A spin-6 Bose gas with collision energies 3, 0, 2, 2, 2, 6, 8: bounds for all particle numbers

N bosons of spin f = 6 share one spatial mode, so each has 13 states. With n_F the number of pairs of total spin F = 0, 2, 4, 6, 8, 10, 12,
H = 3 n₀ + 2 n₄ + 2 n₆ + 2 n₈ + 6 n₁₀ + 8 n₁₂.
Bound the ground-state energy E_N for every N, and the energy per pair e = lim 2E_N/N².

Bounds are rounded outwards (lower ones down, upper ones up), and the certificate's constant and x_F terms down. Gaps and percentages come from the printed numbers.

The energy per pair is linear in the fractions x_F of pairs with each F, and any condensate bounds it from above. In one Zeeman state the x_F are squared Clebsch–Gordan coefficients, and the energies are about 8 for |6⟩, 7.043 for |5⟩, 5.466 for |4⟩, 4.957 for |3⟩, 4.710 for |2⟩, 4.295 for |1⟩ and 4.433 for |0⟩. The lowest has x = (0, 21/143, 280/2431, 420/3553, 360/2717, 16170/96577, 2376/7429). Among all superpositions of two Zeeman states, the following have the two lowest interior minima. The state √p |5⟩ + √(1 − p) |−4⟩ has at most (162/23) p² + 5.4665 (1 − p)² + 3.2038 p(1 − p), which is at most 3.862 at p = 0.415. The state √p |6⟩ + √(1 − p) |−1⟩ has at most 8 p² + 4.2950 (1 − p)² + 5.4797 p(1 − p), which is at most 3.941 at p = 0.228. Varying all 13 amplitudes gives e ≤ 3.789, with x ≈ (0.0002, 0.1579, 0.0001, 0.1038, 0.3151, 0.2168, 0.2061).

For k = 1, …, 12, the rank-k multipole's square, N + 2 Σ R_k(F) n_F with the 6j symbol R_k(F) = 13{6 6 F; 6 6 k}, isn't negative. So G_k = Σ R_k(F) x_F ≥ −1/(N − 1), which tends to 0. Minimizing over the x_F under such conditions bounds e from below. Start from e ≥ 0 at x₂ = 1, and each time impose the violated one that gains most. Only the closest runners-up are named, and bounds come from the unrounded minima.
1. G₁ = (−42 x₀ − 39 x₂ − 32 x₄ − 21 x₆ − 6 x₈ + 13 x₁₀ + 36 x₁₂)/42 is −13/14 there. Imposing G₁ ≥ 0 gives e ≥ 2.857, at x₈ = 6/7 and x₁₂ = 1/7. In its place, G₃ (which was −0.60) would give 1.135, G₈ (which was −0.48) would give 0.973 and G₁₀ (which was −0.36) would give 0.789.
2. G₆ = (14212 x₀ − 1938 x₂ − 3800 x₄ + 5253 x₆ − 4710 x₈ + 5797 x₁₀ + 484 x₁₂)/14212 is −0.279 there. Imposing G₆ ≥ 0 gives e ≥ 3.503, at x₆ ≈ 0.076, x₈ ≈ 0.548 and x₁₀ ≈ 0.376. In its place, G₅ (which was −0.14) would give 3.329 and G₂ (which was −0.32) would give 3.265.
3. G₂ = (770 x₀ + 609 x₂ + 280 x₄ − 105 x₆ − 370 x₈ − 275 x₁₀ + 484 x₁₂)/770 is −0.408 there. Imposing G₂ ≥ 0 gives e ≥ 3.639, at x₂ ≈ 0.0429, x₆ ≈ 0.3109, x₈ ≈ 0.3586 and x₁₂ ≈ 0.2876. In its place, G₃ (which was −0.023) would give 3.508.
4. G₅ = (−5236 x₀ − 578 x₂ + 2320 x₄ − 903 x₆ − 930 x₈ + 1749 x₁₀ + 484 x₁₂)/5236 is −0.0955 there. Imposing G₅ ≥ 0 gives e ≥ 3.765, at x₂ ≈ 0.1571, x₆ ≈ 0.0927, x₈ ≈ 0.3302, x₁₀ ≈ 0.2201 and x₁₂ ≈ 0.1999.
5. G₃ = (−308 x₀ − 184 x₂ + 19 x₄ + 140 x₆ + 58 x₈ − 132 x₁₀ + 121 x₁₂)/308 is −0.0053 there. Imposing G₃ ≥ 0 gives e ≥ 3.767, at x₂ ≈ 0.154, x₄ ≈ 0.002, x₆ ≈ 0.096, x₈ ≈ 0.330, x₁₀ ≈ 0.217 and x₁₂ ≈ 0.201.
All 12 now hold. As Σ x_F = 1,
3 x₀ + 2 x₄ + 2 x₆ + 2 x₈ + 6 x₁₀ + 8 x₁₂ ≥ 3.7674 + 3.836 G₁ + 1.401 G₆ + 0.7238 G₂ + 2.792 G₅ + 0.4676 G₃ + 4.2034 x₀,
so for every N, 3.7674 N(N − 1) − 9.2204 N ≤ 2E_N ≤ 3.789 N(N − 1). This certificate is rounded.

Unrounded, the best condensate has, for k ≤ 8, G₁ ≈ 0, G₂ ≈ 0.012, G₃ ≈ 0, G₄ ≈ 0.18, G₅ ≈ 0, G₆ ≈ 0.0081, G₇ ≈ 0.13, G₈ ≈ 0.036. With its energy rounded up to 3.789, the excess of 0.0216 over 3.7674 comes from the certificate's terms (multiplier times value in the unrounded state), led by 1.401·0.00809 for G₆ (52%), 0.7238·0.0117 for G₂ (39%) and 4.2034·0.000238 for x₀ (5%). The other 4% is rounding.

Any q of the bosons have at least the q-particle ground energy, so that energy per pair also bounds e. It can be taken for the plain H, or after subtracting the best multiples of the G_k.
q | levels | e ≥, plain | e ≥, with G_k | gap | time
2 | 7 | 0.000 | 3.767 | 3.2% | 2 ms
3 | 25 | 1.559 | 3.767 | 3.2% | 0.1 s
4 | 86 | 1.840 | 3.767 | 3.2% | 0.4 s
6 | 676 | 2.743 | 3.767 | 3.2% | 2 s
Gaps are shares of 407/91 − 3.789, the gain over the mean pair energy. So 3.767 ≤ e ≤ 3.789. With the energy capped at that upper bound, the linear program proves that the optimal condensate has x₀ ≤ 0.006 and a spin per boson, √(42 G₁), of at most 0.49.

At finite N, the bounds on E_N are:
N | ≥ (same certificate) | ≥ (linear program at this N) | ≤ (diagonalization) | ≤ (condensate)
4 | 4.1 | 9.0 | 11.1 | 22.8
5 | 14.6 | 18.7 | 26.0 | 37.9
6 | 28.8 | 33.4 | 41.2 | 56.9
8 | 68.6 | 73.6 | 83.6 | 106.1
9 | 94.1 | 99.4 | 113.2 | 136.5